A donor with three different masses

The masses along x, y and z are 1, 5/3 and 2.5. In effective atomic units H = ½p_x² + 0.3p_y² + 0.2p_z² − 1/r. Enclose E, the lowest level with even parity under x → −x, odd parity under y → −y and even parity under z → −z, in the 3D continuum.

Bounds are rounded outwards (lower ones down, upper ones up). Gaps and percentages come from the printed numbers.

Lowering every inverse mass to 0.4 leaves a Coulomb level with n = 2, so E ≥ −1/(2·0.4·2²) ≥ −0.3125. The kinetic energy contains 0.2(p_x² + p_y² + p_z²) and 0.1(p_x² + p_y²). Each can take part of the charge, as a Coulomb problem in 3 and 2 dimensions with n ≥ 2 and 3/2. Shares in the ratio 1.6 : 0.45 give E ≥ −1/4.1 ≥ −0.2440. From above, the trial function r e^(−λr) with nℓ, abs(m) = 2p, 1 has ⟨H⟩ = 0.32λ² − 0.5λ, and λ = 0.78 gives E ≤ −0.1953.

To prove E ≥ ε, show that H − ε has no negative eigenvalue. For a share t of the kinetic energy, write H − ε = [t(p² + λ²)/2 − 1/r] + W. The bracket is diagonal in the Sturmians, which are Coulomb functions with the common exponent λ and ⟨1/r⟩ = 1. Its entries are tλn − 1, with n = radial nodes + ℓ + 1, so only the first few are negative. W is a sum of squares ‖Xψ‖². Projecting each Xψ on a few Sturmians can only lower it, and leaves a finite matrix (Bazley–Fox).

Take t = 0.4, λ = 1.05 and ε = −0.2206, so that W = 0.3p_x² + 0.1p_y² + 0.0001. Drop the last term, which is positive. Let c₁ to c₈ be ψ's coefficients on (nℓ, abs(m)) = (2p, 1), (3p, 1), (4p, 1), (4f, 3), (4f, 1), (5p, 1), (5f, 3), (5f, 1). The bracket is nonnegative on all others, and on these it gives
  −0.16c₁² + 0.26c₂² + 0.68c₃² + 0.68c₄² + 0.68c₅² + 1.1c₆² + 1.1c₇² + 1.1c₈².
Projected on n ≤ 4, the term in p_x² adds
  0.1200(c₁ + (3/8)c₂ − (√10/10)c₃ − (3/2)c₄ + (√15/10)c₅ − (3√5/40)c₆ − (3√2/8)c₇ + (√30/40)c₈)²
  + 0.1181(c₂ − (√5/5)c₆ − √2 c₇ + (√30/15)c₈)².
The term in p_y² adds
  0.1233(c₁ + (33/74)c₂ − (8√10/185)c₃ + (18/37)c₄ + 0.3768c₅ − (6√5/185)c₆ + (9√2/74)c₇ + (9√30/370)c₈)²
  + 0.1405(c₂ + (7√10/55)c₃ − (1/33)c₄ − (√15/165)c₅ − (4√5/55)c₆ + (3√2/11)c₇ + (3√30/55)c₈)²
  + 0.1203(c₃ − (√10/42)c₄ − (√6/42)c₅ + (√2/2)c₆ − (2√5/21)c₇ − (2√3/21)c₈)²
  + 0.06000(c₄ + (√2/4)c₇)²
  + 0.06000(c₅ + (√2/4)c₈)²
  + 0.05250(c₆)²
  + 0.05250(c₇)²
  + 0.05250(c₈)².
The sum has the diagonal 0.0833, 0.560, 0.837, 1.04, 0.776, 1.24, 1.46, 1.20. Eliminating c₈ down to c₁ gives the pivots 1.20, 1.46, 1.24, 0.775, 1.03, 0.830, 0.532, 0.041. With no negative pivots, E ≥ −0.2206.

Now every square is projected on n ≤ N + 1 and ℓ ≤ max ℓ + 1. The upper bound is Rayleigh–Ritz's on n ≤ N, with its own λ, and both are checked in interval arithmetic.
N | max ℓ | functions | λ | t | lower | upper | gap/binding | seconds, given λ
2 | 1 | 1 | 1.1 | 0.34 | −0.2062 | −0.1952 | 0.055 | 0.04
3 | 2 | 2 | 1 | 0.39 | −0.2046 | −0.1953 | 0.046 | 0.05
4 | 3 | 5 | 1.2 | 0.27 | −0.20145 | −0.20060 | 0.0042 | 0.05
6 | 5 | 14 | 1.5 | 0.17 | −0.200993 | −0.200876 | 5.8e-4 | 0.05
8 | 7 | 30 | 1.5 | 0.17 | −0.200920 | −0.2008996 | 1.0e-4 | 0.09
11 | 10 | 70 | 1.5 | 0.17 | −0.2009076 | −0.20090258 | 2.5e-5 | 0.1
15 | 11 | 154 | 2 | 0.1 | −0.20090347 | −0.200903010 | 2.3e-6 | 0.1
21 | 13 | 336 | 2.5 | 0.064 | −0.200903096 | −0.200903056 | 2.0e-7 | 0.3
The binding energy obeys 0.200903056 ≤ −E ≤ 0.200903096, and relative gaps use its lower end. The earlier lower bounds fall short of the best upper one by 56% (heaviest mass), 21% (split charge) and 9.8% (the worked projection).

At N = 11 and ε = −0.2009076, W = 0.415p_x² + 0.215p_y² + 0.115p_z² + 0.0096576. Without the term in p_x², the bound is −0.280; without p_y², the bound is −0.40; without p_z², the bound is −0.229.

Keeping only the lowest angular momenta, at N = 11 and the same λ, with t searched afresh:
max ℓ | its weight in ψ at N = 21 (uncertified) | lower | upper
1 | 0.9800 | −0.2067 | −0.1953
3 | 0.0196 | −0.20104 | −0.20073
5 | 3.8e-4 | −0.2009106 | −0.2008977
7 | 8.1e-6 | −0.2009077 | −0.20090246

The best Ritz function's moments (uncertified), with the first trial's in brackets, are ⟨1/r⟩ ≈ 0.402 (0.390), ⟨x²⟩ ≈ 3.22 (2.47), ⟨y²⟩ ≈ 6.79 (7.40), ⟨z²⟩ ≈ 1.72 (2.47), ⟨p_x²⟩ ≈ 0.0950 (0.122), ⟨p_y²⟩ ≈ 0.397 (0.365) and ⟨p_z²⟩ ≈ 0.171 (0.122).

Other levels, bounded the same way:
sector | level | lower | upper | level − E ≥ | ≤
even in x, even in y, even in z | 1 | −0.78894 | −0.78883 | −0.58804 | −0.58792
even in x, even in y, odd in z | 1 | −0.23421 | −0.23419 | −0.03331 | −0.03328
even in x, odd in y, odd in z | 1 | −0.10043 | −0.10041 | 0.10047 | 0.10050

The sector's lowest level of H + gp_z² is concave in g, and its slope is the mean ⟨p_z²⟩. So the chords between lower bounds at ±g and E ≤ −0.200903056 enclose that mean.
g | lower at g | lower at −g | mean ≥ | ≤
0.06 | −0.191764242 | −0.212814693 | 0.152 | 0.199
0.006 | −0.199888464 | −0.201944446 | 0.1690 | 0.1736
0.0006 | −0.200800454 | −0.201006006 | 0.17100 | 0.17159